A two-dimensional donor in a disc with a magnetic field: hypervirial bounds

In effective atomic units, H = ½(−i∇ + A)² − 2/r acts in the 2D continuum region r < 1, with ψ = 0 at r = 1. The vector potential A_φ = 2r describes a uniform field B = 4. States go as e^(imφ). Use moments of the density to locate E, the lowest level with m = −2, and its force on the wall at r = R = 1, meaning −∂E/∂R at fixed potential. Levels are counted within that sector.

Bounds, including intermediate ones, are rounded outwards (lower ones down, upper ones up), and the e at which the search starts is rounded down. Gaps come from the printed numbers.

Here ½(m/r + A_φ)² = 2/r² − 4 + 2r². With r = x and e = 2E, u = √r × (radial function) obeys −u″ + Qu = eu, where Q = (15/4)/x² − 4/x − 8 + 4x². Let ∫u² dx = 1 and w = u′(1)². For g(0) = 0, the commutator with g∂ + ∂g gives ⟨Dg⟩ = g(1)w, where Dg = ½g‴ + 2(e − Q)g′ − Q′g. So
  g = x: w = 2e + 4⟨1/x⟩ + 16 − 16⟨x²⟩
  g = x²: w = 4e⟨x⟩ − (15/2)⟨1/x⟩ + 12 + 32⟨x⟩ − 24⟨x³⟩
  g = x³: w = 6e⟨x²⟩ − 12 + 20⟨x⟩ + 48⟨x²⟩ − 32⟨x⁴⟩
  g = x⁴: w = 8e⟨x³⟩ − (21/2)⟨x⟩ + 28⟨x²⟩ + 64⟨x³⟩ − 40⟨x⁵⟩
  g = x⁵: w = 10e⟨x⁴⟩ + 36⟨x³⟩ + 80⟨x⁴⟩ − 48⟨x⁶⟩
  g = x⁶: w = 12e⟨x⁵⟩ + (45/2)⟨x³⟩ + 44⟨x⁴⟩ + 96⟨x⁵⟩ − 56⟨x⁷⟩
  g = x⁷: w = 14e⟨x⁶⟩ + 60⟨x⁴⟩ + 52⟨x⁵⟩ + 112⟨x⁶⟩ − 64⟨x⁸⟩
  g = x⁸: w = 16e⟨x⁷⟩ + (231/2)⟨x⁵⟩ + 60⟨x⁶⟩ + 128⟨x⁷⟩ − 72⟨x⁹⟩
If Dg > 0 inside and g(1) ≤ 0, the two sides have opposite signs, so no level has that e. Dg is linear in e, so checking two energies excludes all between. The windows below are placed knowing the levels, from local-energy bounds.

The terms −4 + 2r² are at least −4. Removing the wall at r = 1 lowers every level, to the Coulomb level n = 2 + 1/2 = 5/2, so E ≥ −2²/(2·2.5²) − 4 = −4.320. The search therefore starts at e = −9.

g = 3x − 7x² + 4x³ has g(1) = 0 and
  x·Dg = e(6x − 28x² + 24x³) + 129/2 − 84x − 144x² + 144x³ + 168x⁴ − 128x⁵.
At e = −9 that is 129/2 − 138x + 108x² − 72x³ + 168x⁴ − 128x⁵, whose coefficients of x^j(1 − x)^(5 − j) are 129/2, 369/2, 201, 69, 237/2, 5/2.
At e = 1 that is 129/2 − 78x − 172x² + 168x³ + 168x⁴ − 128x⁵, which stays above 2 on 0 < x < 1, coming closest near x = 0.69.
This excludes −9 ≤ e ≤ 1.

g = x − 4x³ + 3x⁴ has g(1) = 0 and
  x·Dg = e(2x − 24x³ + 24x⁴) + 4 + 64x − (223/2)x² − 124x³ + 192x⁴ + 128x⁵ − 120x⁶.
At e = 1 that is 4 + 66x − (223/2)x² − 148x³ + 216x⁴ + 128x⁵ − 120x⁶, which stays above 3.4 on 0 < x < 1, coming closest near x = 0.65.
At e = 4 that is 4 + 72x − (223/2)x² − 220x³ + 288x⁴ + 128x⁵ − 120x⁶, which stays above 0.45 on 0 < x < 1, coming closest near x = 0.66.
This excludes 1 ≤ e ≤ 4.

g = x − 6x² + 32x³ − 73x⁴ + 67x⁵ − 21x⁶ has g(1) = 0 and
  x·Dg = e(2x − 24x² + 192x³ − 584x⁴ + 670x⁵ − 252x⁶) + 49 − 440x + (2429/2)x² − 524x³ − (5177/2)x⁴ + 3412x⁵ + 904x⁶ − 3216x⁷ + 1176x⁸.
At e = 4 that is 49 − 432x + (2237/2)x² + 244x³ − (9849/2)x⁴ + 6092x⁵ − 104x⁶ − 3216x⁷ + 1176x⁸, which stays above 0.84 on 0 < x < 1, coming closest near x = 0.29.
At e = 8 that is 49 − 424x + (2045/2)x² + 1012x³ − (14521/2)x⁴ + 8772x⁵ − 1112x⁶ − 3216x⁷ + 1176x⁸, which stays above 0.28 on 0 < x < 1, coming closest near x = 0.60.
This excludes 4 ≤ e ≤ 8.

g = x − 13x² + 144x³ − 862x⁴ + 2363x⁵ − 3161x⁶ + 2032x⁷ − 504x⁸ has g(1) = 0 and
  x·Dg = e(2x − 52x² + 864x³ − 6896x⁴ + 23630x⁵ − 37932x⁶ + 28448x⁷ − 8064x⁸) + 203/2 − 1868x + 11515x² − 17240x³ − (81821/2)x⁴ + 167268x⁵ − 221524x⁶ + 83920x⁷ + 112504x⁸ − 130048x⁹ + 36288x¹⁰.
At e = 24 that is 203/2 − 1820x + 10267x² + 3496x³ − (412829/2)x⁴ + 734388x⁵ − 1131892x⁶ + 766672x⁷ − 81032x⁸ − 130048x⁹ + 36288x¹⁰, which stays above 1.5 on 0 < x < 1, coming closest near x = 0.74.
At e = 32 that is 203/2 − 1804x + 9851x² + 10408x³ − (523165/2)x⁴ + 923428x⁵ − 1435348x⁶ + 994256x⁷ − 145544x⁸ − 130048x⁹ + 36288x¹⁰, which stays above 2.6 on 0 < x < 1, coming closest near x = 0.80.
This excludes 24 ≤ e ≤ 32.

Local-energy bounds show that the lowest level is the only one between e = 8 and 24, with the next Δ ≈ 42.6 higher. For each degree of g, linear programs extend chains of excluded windows inwards from those two values until the steps become small, each aimed part of the way to the known level and checked exactly. On what is left, any g with g(1) = 1 puts w between the extremes of Dg.
degree | new windows | e ≥ | e ≤ | gap/Δ | w ≥ | w ≤ | seconds
4 | 0 | 8 | 24 | 0.38 | 32 | 67 | 0.06
6 | 4 | 9 | 24 | 0.35 | 35 | 66 | 0.1
8 | 14 | 12.3 | 13.9 | 0.038 | 41.6 | 44.7 | 0.4
10 | 12 | 12.88 | 13.00 | 0.0028 | 42.73 | 42.97 | 0.4
12 | 12 | 12.9394 | 12.9468 | 1.7e-4 | 42.855 | 42.871 | 0.6
14 | 16 | 12.94252 | 12.94289 | 8.7e-6 | 42.86172 | 42.86248 | 0.9
The best of these give 6.47126 ≤ E ≤ 6.47145, and the force w/(2R³) = w/2 lies between 21.43086 and 21.43124.

The eigenfunction has e ≈ 12.94, ⟨1/x⟩ ≈ 1.792, ⟨x⟩ ≈ 0.6035 and ⟨x²⟩ ≈ 0.3870 (uncertified), so the first relation reads w ≈ 25.88 + 7.17 + 16.00 − 6.19 ≈ 42.9.